Slowest relaxation of a stirred mixture of 3 species

N particles react by
2A ⇌ B + C, k = 2 forward, 3 back
2A ⇌ 2C, k = 1 forward, 1 back
A + B ⇌ 2B, k = 2 forward, 3 back
A + C ⇌ 2B, k = 4 forward, 9 back
at rates k·nn′/N, or k·n(n − 1)/N for like reactants. Bound the master equation's least nonzero decay rate Δ, over all compositions, as N → ∞.

All bounds are rounded outwards (lower ones down, upper ones up). The percentage width comes from the printed bounds.

Write dp/dt = −Hp/N. Detailed balance holds at A:B:C = 3:2:3, so H is similar to a sum of positive terms hᵢⱼ, one for each pair of particles. Two particles: H = [[6,−3,−2], [−4,3,0], [−2,0,2]] on AA,BC,CC; H = [[2,0,−6], [0,4,−18], [−2,−4,24]] on AB,AC,BB. So a pair term has norm at most 27.53.

Upper bounds. The fractions obey a′ = −6a² − 2ab − 4ac + 12b² + 6bc + 2c², b′ = 2a² + 2ab + 8ac − 21b² − 3bc, c′ = 4a² − 4ac + 9b² − 3bc − 2c². Near an equilibrium, linear observables are eigenfunctions up to an error of order 1/√N, so each nonzero eigenvalue x of the linearized dynamics is at least Δ. Its matrix is minus the Jacobian. For example, by composition A:B:C,
3:2:3 has [[52,−60,−12], [−40,87,−18], [−12,−27,30]]/8, x(8x² − 169x + 708) = 0, so Δ ≤ 5.7598.

Lower bounds. H² sums products of pair terms that coincide (≥ 0), share one particle (T) or are disjoint (R ≥ 0). If T + tR ≥ κH for n particles and some fixed t, averaging over the n-subsets of N particles gives T + tR(n − 3)/(N − 3) ≥ κH(N − 2)/(n − 2). For large N the left side is at most H², so Δ ≥ κ/(n − 2). For n = 3, κ is the least generalized eigenvalue away from the zero mode. On the class of connected states on which H acts:
AAA,AAB,AAC,ABB,ABC,ACC,BBB,BBC,BCC,CCC: H = [[18,0,0,0,−3,−2,0,0,0,0], [0,10,0,−6,0,0,0,−6,−2,0], [0,0,14,−18,0,0,0,0,−6,−6], [0,−4,−8,28,0,0,−18,0,0,0], [−12,0,0,0,9,0,−54,−6,0,0], [−6,0,0,0,0,10,0,−18,0,0], [0,0,0,−4,−4,0,72,0,0,0], [0,−4,0,0,−2,−8,0,30,0,0], [0,−2,−4,0,0,0,0,0,8,0], [0,0,−2,0,0,0,0,0,0,6]], T = [[216,0,0,0,−54,−40,162,54,0,0], [0,68,8,−72,12,48,108,−186,−20,0], [0,12,148,−252,0,0,324,0,−78,−72], [0,−48,−112,332,48,0,−1332,24,56,48], [−216,24,0,144,220,16,−2862,−78,0,0], [−120,72,0,0,12,72,0,−216,0,0], [48,16,32,−296,−212,0,3492,24,0,0], [72,−124,0,24,−26,−96,108,378,0,0], [0,−20,−52,84,0,0,0,0,42,0], [0,0,−24,36,0,0,0,0,0,24]], κ = −7.577
That proves nothing.

Lower bounds on Δ as n grows. Knabe's version uses only the n-particle gap ε and the pair term's norm, and the other columns are κ/(n − 2):
n | largest matrix | gap ε of H ≥ | Knabe (ε − 27.53)/(n − 2) | t = 0 | t = 1 | t = 100 | seconds
3 | 10 | 1.706 | none | fails (≈ −7.6) | fails (≈ −7.6) | fails (≈ −7.6) | 0.01
4 | 15 | 5.074 | none | fails (≈ −4.0) | fails (≈ −2.5) | 4.06 | 0.02
5 | 21 | 10 | none | fails (≈ −2.3) | 0.0702 | 5.709 | 0.02
7 | 36 | 24.28 | none | fails (≈ −0.35) | 3.13 | 5.737 | 0.02
10 | 66 | 49.51 | 2.7475 | 0.968 | 4.87 | 5.747 | 0.04
15 | 136 | 78.52 | 3.92 | 1.81 | 5.24 | 5.7526 | 0.08
25 | 351 | 136.2 | 4.72 | 2.26 | 5.48 | 5.7558 | 0.7

So 5.7558 ≤ Δ ≤ 5.7598, a width of 0.069% of the upper bound. A worst state (uncertified) at n = 25, t = 100 has mean composition 37:24:39%, against 37.5:25.0:37.5% for the best equilibrium above.